Two-sided bounds on the three lowest ¹D levels of the two-electron ion with Z = 1.5

Two electrons move in continuous space around a fixed nucleus of charge 1.5. In atomic units,
H = p₁²/2 + p₂²/2 − 1.5/r₁ − 1.5/r₂ + 1/r₁₂.
The ¹D sector has L = 2, even parity and symmetry in the positions of 1 and 2. Its continuum starts at E∞ = −1.125, the 1s energy of the one-electron ion. Enclose its lowest levels E₁ ≤ E₂ ≤ E₃, relative to the binding energies Bₖ = E∞ − Eₖ.

Bounds and the final ranges are rounded outwards (lower ends down, upper ends up). Gaps, shortfalls and percentages in the text come from the printed numbers, unless stated otherwise.

Dropping the repulsion. Removing the positive term 1/r₁₂ lowers every level and leaves the hydrogenic energies −1.125/n₁² − 1.125/n₂², of which those with both particles above 1s lie in the continuum. So E₁ ≥ −1.2500000 (1s3d), E₂ ≥ −1.1953125 (1s4d), E₃ ≥ −1.1700000 (1s5d) and E₄ ≥ −1.1562500 (1s6d). These products are symmetrized. The radial functions begin 1s ∝ exp(−1.5r), 3d ∝ r² exp(−0.5r), 4d ∝ r²(1 − 0.125r) exp(−0.375r), 5d ∝ r²(1 − 0.2r + 0.00857r²) exp(−0.3r) and 6d ∝ r²(1 − 0.25r + (1/56)r² − 3.72e-4r³) exp(−0.25r).

Bazley's projection. Part of the repulsion can be put back: summed over the lowest j of these states, Cauchy–Schwarz gives 1/r₁₂ ≥ Σ |m⟩(D⁻¹)ₘₙ⟨n| with Dₘₙ = ⟨m|r₁₂|n⟩. For 1s3d, 1s4d, 1s5d and 1s6d,
D ≈ [7.07, −2.24, −0.875, −0.512; −2.24, 14.0, −4.10, −1.61; −0.875, −4.10, 23.0, −6.33; −0.512, −1.61, −6.33, 34.0],
D⁻¹ ≈ [0.153, 0.0288, 0.0126, 0.00600; 0.0288, 0.0821, 0.0178, 0.00764; 0.0126, 0.0178, 0.0500, 0.0103; 0.00600, 0.00764, 0.0103, 0.0318],
whose diagonal keeps 92%, 87%, 83% and 76% of their mean repulsions 0.167, 0.0939, 0.0601 and 0.0417. Adding such a matrix, unrounded, to the j energies and diagonalizing gives the bounds below, for some of the j tried. States left out keep their energies, and are named in brackets where they set a bound.
j | up to | E₁ ≥ | E₂ ≥ | E₃ ≥ | E₄ ≥
1 | 1s3d | −1.1953125 (1s4d) | −1.1700000 (1s5d) | −1.1562500 (1s6d) | −1.1479592 (1s7d)
2 | 1s4d | −1.1700000 (1s5d) | −1.1562500 (1s6d) | −1.1479592 (1s7d) | −1.1425782 (1s8d)
3 | 1s5d | −1.1562500 (1s6d) | −1.1479592 (1s7d) | −1.1425782 (1s8d) | −1.1389107
4 | 1s6d | −1.1479592 (1s7d) | −1.1425782 (1s8d) | −1.1390295 | −1.1388889 (1s9d)
5 | 1s7d | −1.1425782 (1s8d) | −1.1390301 | −1.1388889 (1s9d) | −1.1362500 (1s10d)
6 | 1s8d | −1.1390301 | −1.1388889 (1s9d) | −1.1362500 (1s10d) | −1.1342976 (1s11d)
11 | 1s13d | −1.1390301 | −1.1328721 | −1.1307398 (1s14d) | −1.1300306
12 | 1s14d | −1.1390301 | −1.1328721 | −1.1300306 | −1.1300000 (1s15d)
13 | 1s15d | −1.1390301 | −1.1328721 | −1.1300306 | −1.1293946 (1s16d)
14 | 1s16d | −1.1390301 | −1.1328721 | −1.1300306 | −1.1288928 (1s17d)
15 | 1s17d | −1.1390301 | −1.1328721 | −1.1300306 | −1.1284899

Temple and Lehmann. Take the bound on E₄, rounded down, as ρ = −1.12849. No level lies between E₃ and ρ, so (H − E₃)(H + 1.12849) ≥ 0. Any ψ with ⟨H⟩ < −1.12849 and variance σ² then gives E₃ ≥ ⟨H⟩ − σ²/(−1.12849 − ⟨H⟩). Temple's bound uses the third Rayleigh–Ritz function, and Lehmann's the function that maximizes the right-hand side, among
ψ = [w₂²P(Ω) + w₁w₂P(Ω − 2) + w₁²P(Ω − 4)] exp(−1.5r₁ − 0.077r₂) + [w₂²P(Ω − 2) + w₁w₂P(Ω − 3)] exp(−1.2r₁ − 1.2r₂) + (1 ↔ 2),
where wⱼ = xⱼ + iyⱼ, and each P(n) is any polynomial of degree n in r₁, r₂, r₁₂ (absent for n < 0). For φ = w₂² exp(−1.5r₁ − 0.077r₂), with θᵢ the angle at particle i,
Hφ/φ ≈ −1.1280 − 1.269/r₂ + 1/r₁₂,
[H, r₁₂]φ/φ ≈ −4/r₁₂ + 1.5 cos θ₁ + 0.077 cos θ₂ + 2w₁/(w₂r₁₂),
so a factor 1 + 0.5r₁₂ cancels φ's pole at r₁₂ = 0. The table gives the Ritz upper bound, that function's variance, the two lower bounds, and the gap from Lehmann to Ritz.
Ω | terms | Ritz | σ² | Temple | Lehmann | gap/B₃ | seconds
1 | 4 | −0.0086 | 0.422 | – | – | – | 0.02
2 | 12 | −1.12952 | 1.61e-6 | −1.1311 | −1.13034 | 0.16 | 0.07
3 | 29 | −1.12987 | 2.27e-6 | −1.1316 | −1.13006 | 0.038 | 0.2
4 | 59 | −1.129981 | 2.11e-6 | −1.1314 | −1.130053 | 0.014 | 0.4
5 | 107 | −1.130000 | 1.05e-6 | −1.13070 | −1.130034 | 0.0068 | 1
6 | 177 | −1.130003 | 4.10e-7 | −1.13028 | −1.130027 | 0.0048 | 3
7 | 274 | −1.1300034 | 1.33e-7 | −1.130092 | −1.130022 | 0.0037 | 8
Up to Ω = 1 the Ritz value exceeds −1.12849, so no lower bound is given. Interval arithmetic certifies −1.130022 ≤ E₃ ≤ −1.1300034, and the upper bound gives the scale B₃ ≈ 0.005003.

A certificate of 10 terms:
ψ = (1 − 0.215r₂ − 0.00183r₁₂ + 0.00907r₂² + 0.0000862r₂r₁₂ − 0.0000969r₂³ + 0.0000000000907r₁r₂² − 0.000000897r₂²r₁₂) w₂² exp(−1.5r₁ − 0.077r₂) + (−0.908r₂ + 0.434r₁₂) w₂² exp(−1.2r₁ − 1.2r₂) + (1 ↔ 2)
has ⟨H⟩ ≈ −1.1290932 and σ² ≈ 5.833e-7. Subtracting 5.833e-7/0.0006032 gives E₃ ≥ −1.130061, which is 0.012 B₃ short of the upper bound. Refitting without each term in turn, with unrounded coefficients, multiplies the shortfall by 1.1, 1.5, 1.1, 2.6, 1.1, 4.8, 1.0, 1.2, 1.0, 1.0. With so few terms the bound is still weaker than Bazley's −1.1300306.

Uncertified moments of three trial functions for E₃, where a cusp is the mean logarithmic slope of ψ at contact:
function | Ritz, Ω = 2 | Lehmann, Ω = 2 | Ritz, Ω = 7
⟨r₁⟩ = ⟨r₂⟩ | 47.32 | 47.06 | 34.97
⟨r₁₂⟩ | 93.65 | 93.12 | 68.95
⟨1/r₁₂⟩ | 0.01264 | 0.01175 | 0.02002
cusp in r₁ (Kato's value: −1.5) | −1.500 | −1.500 | −1.500

Level 2. The lower bound on E₃, rounded down, now serves as ρ = −1.13003, with
ψ = [w₂²P(Ω) + w₁w₂P(Ω − 2) + w₁²P(Ω − 4)] exp(−1.5r₁ − 0.096r₂) + [w₂²P(Ω − 2) + w₁w₂P(Ω − 3)] exp(−1.2r₁ − 1.2r₂) + (1 ↔ 2). Its first term has Hφ/φ ≈ −1.1296 − 1.212/r₂ + 1/r₁₂.
Ω | terms | Ritz | σ² | Temple | Lehmann | gap/B₂ | seconds
1 | 4 | −1.1321 | 3.62e-6 | −1.1339 | −1.1335 | 0.18 | 0.03
2 | 12 | −1.13268 | 5.38e-6 | −1.1348 | −1.13294 | 0.033 | 0.1
3 | 29 | −1.132800 | 4.39e-6 | −1.1344 | −1.132894 | 0.012 | 0.3
4 | 59 | −1.132816 | 2.47e-6 | −1.13371 | −1.132866 | 0.0064 | 0.5
5 | 107 | −1.132818 | 9.20e-7 | −1.13315 | −1.132858 | 0.0051 | 1
6 | 177 | −1.132818 | 2.92e-7 | −1.13293 | −1.132847 | 0.0037 | 3
7 | 274 | −1.132819 | 7.29e-8 | −1.132846 | −1.132832 | 0.0017 | 9
At Ω = 2, by the unrounded values, Lehmann gives up about 0.0015 in ⟨H⟩ to cut σ² from 5.38e-6 to 2.04e-6. So −1.132832 ≤ E₂ ≤ −1.132819, and the upper bound gives the scale B₂ ≈ 0.007819.

A certificate of 9 terms:
ψ = (r₂ + 0.018r₁₂ − 0.024r₂² − 0.014r₁r₂ + 0.014r₁r₁₂ − 0.00026r₁₂² − 0.00029r₂³ + 0.00039r₁r₂² − 0.00039r₁r₂r₁₂) w₂² exp(−1.5r₁ − 0.096r₂) + (1 ↔ 2)
has ⟨H⟩ ≈ −1.1311643 and σ² ≈ 1.9724e-6. Subtracting 1.9724e-6/0.0011343 gives E₂ ≥ −1.132904, which is 0.011 B₂ short of the upper bound. Refitted without each term in turn, the shortfall grows by factors of 3.8, 1.1, 1.5, 1.1, 1.1, 1.2, 1.5, 1.2, 1.2. With so few terms the bound is still weaker than Bazley's −1.1328721.

Where the slack in E₂ is. By quadrature, each range of the larger distance holds these shares of the Ritz function's probability and variance:
max(r₁, r₂) | probability at Ω = 5 | σ² at Ω = 2 | σ² at Ω = 5
below 0.3 | < 0.1% | < 0.1% | < 0.1%
0.3 to 4 | < 0.1% | 23.6% | 31.7%
4 to 40 | 39.9% | 68.0% | 51.2%
40 to 100 | 60.1% | 7.4% | 9.4%
above 100 | < 0.1% | 1.0% | 7.7%

Level 1. The lower bound on E₂, rounded down, now serves as ρ = −1.13284, with
ψ = [w₂²P(Ω) + w₁w₂P(Ω − 2) + w₁²P(Ω − 4)] exp(−1.5r₁ − 0.28r₂) + [w₂²P(Ω − 2) + w₁w₂P(Ω − 3)] exp(−1.2r₁ − 1.2r₂) + (1 ↔ 2). Its first term has Hφ/φ ≈ −1.1642 − 0.66/r₂ + 1/r₁₂.
Ω | terms | Ritz | σ² | Temple | Lehmann | gap/B₁ | seconds
0 | 1 | −1.132 | 3.63e-4 | – | – | – | 0.01
1 | 4 | −1.1376 | 5.31e-5 | −1.149 | −1.1454 | 0.56 | 0.02
2 | 12 | −1.1386 | 2.46e-5 | −1.1429 | −1.1399 | 0.094 | 0.07
3 | 29 | −1.13886 | 7.02e-6 | −1.1401 | −1.13901 | 0.011 | 0.2
4 | 59 | −1.138898 | 1.45e-6 | −1.13914 | −1.138912 | 0.0010 | 0.5
5 | 107 | −1.1389026 | 1.94e-7 | −1.138935 | −1.1389040 | 1.0e-4 | 1
6 | 177 | −1.13890303 | 2.22e-8 | −1.1389067 | −1.13890318 | 1.1e-5 | 3
7 | 274 | −1.138903071 | 2.12e-9 | −1.13890343 | −1.138903092 | 1.5e-6 | 9
Up to Ω = 0 the Ritz value exceeds −1.13284, so no lower bound is given. At Ω = 2, by the unrounded values, Lehmann gives up about 1.3e-4 in ⟨H⟩ to cut σ² from 2.46e-5 to 7.36e-6. So −1.138903092 ≤ E₁ ≤ −1.138903071, and the upper bound gives the scale B₁ ≈ 0.01390.

A certificate of 8 terms:
ψ = (1 + 0.2r₂ + 0.018r₁₂ − 0.014r₁r₂ + 0.014r₁r₁₂ + 0.00092r₂³) w₂² exp(−1.5r₁ − 0.28r₂) + (−0.72r₁ + 0.76r₁₂) w₂² exp(−1.2r₁ − 1.2r₂) + (1 ↔ 2)
has ⟨H⟩ ≈ −1.138786 and σ² ≈ 3.05e-6. Subtracting 3.05e-6/0.005946 gives E₁ ≥ −1.13930, which is 0.029 B₁ short of the upper bound. Refitted without each term in turn, the shortfall grows by factors of 3.3, 3.6, 2.3, 2.4, 2.4, 9.6, 1.6, 1.7. With so few terms the bound is still weaker than Bazley's −1.1390301.

Lehmann's bound on E₁ at Ω = 5, with other proved values of ρ, each rounded down, and its shortfall from the upper bound −1.138903071:
level that ρ bounds, and how | ρ | E₁ ≥ | shortfall/B₁
E₂, Bazley, j = 6 | −1.1388889 | −1.1402 | 0.093
E₂, Bazley, j = 15 | −1.13288 | −1.1389040 | 6.7e-5
E₂, as above | −1.13284 | −1.1389040 | 6.7e-5

Bazley's slack. At j = 15, with an eigenvector of about 0.748 1s4d − 0.527 1s5d − 0.377 1s3d + 0.14 1s6d + …, the bound E₁ ≥ −1.1390301 falls short of the best upper bound by 0.0091 B₁. By the unrounded bounds, adding the single state 2p² recovers 6.1% of the shortfall, 2s3d 0.45%, 2p3p 10%, 3s3d 0.079%, 3p² 3.7% and 3d² 0.012%. These gains needn't add, and these states together recover 19%.

What follows. Far out, the outer electron feels −0.5/r, so B = 0.125/ν² defines an effective quantum number ν. One unit of energy is about 27.211 eV, and the approximate values come from the lower ends. The last 3 columns show how far each lower bound falls short of the best upper one, divided by that level's scale.
k | Bₖ | ≈ Bₖ in eV | ν | no repulsion | Bazley | Lehmann
1 | 0.013903071 to 0.013903092 | 0.378 | 2.9984 to 2.9985 | 8.0 | 0.0091 | 1.5e-6
2 | 0.007819 to 0.007832 | 0.213 | 3.995 to 3.999 | 8.0 | 0.0068 | 0.0017
3 | 0.0050034 to 0.0050220 | 0.136 | 4.989 to 4.999 | 8.0 | 0.0054 | 0.0037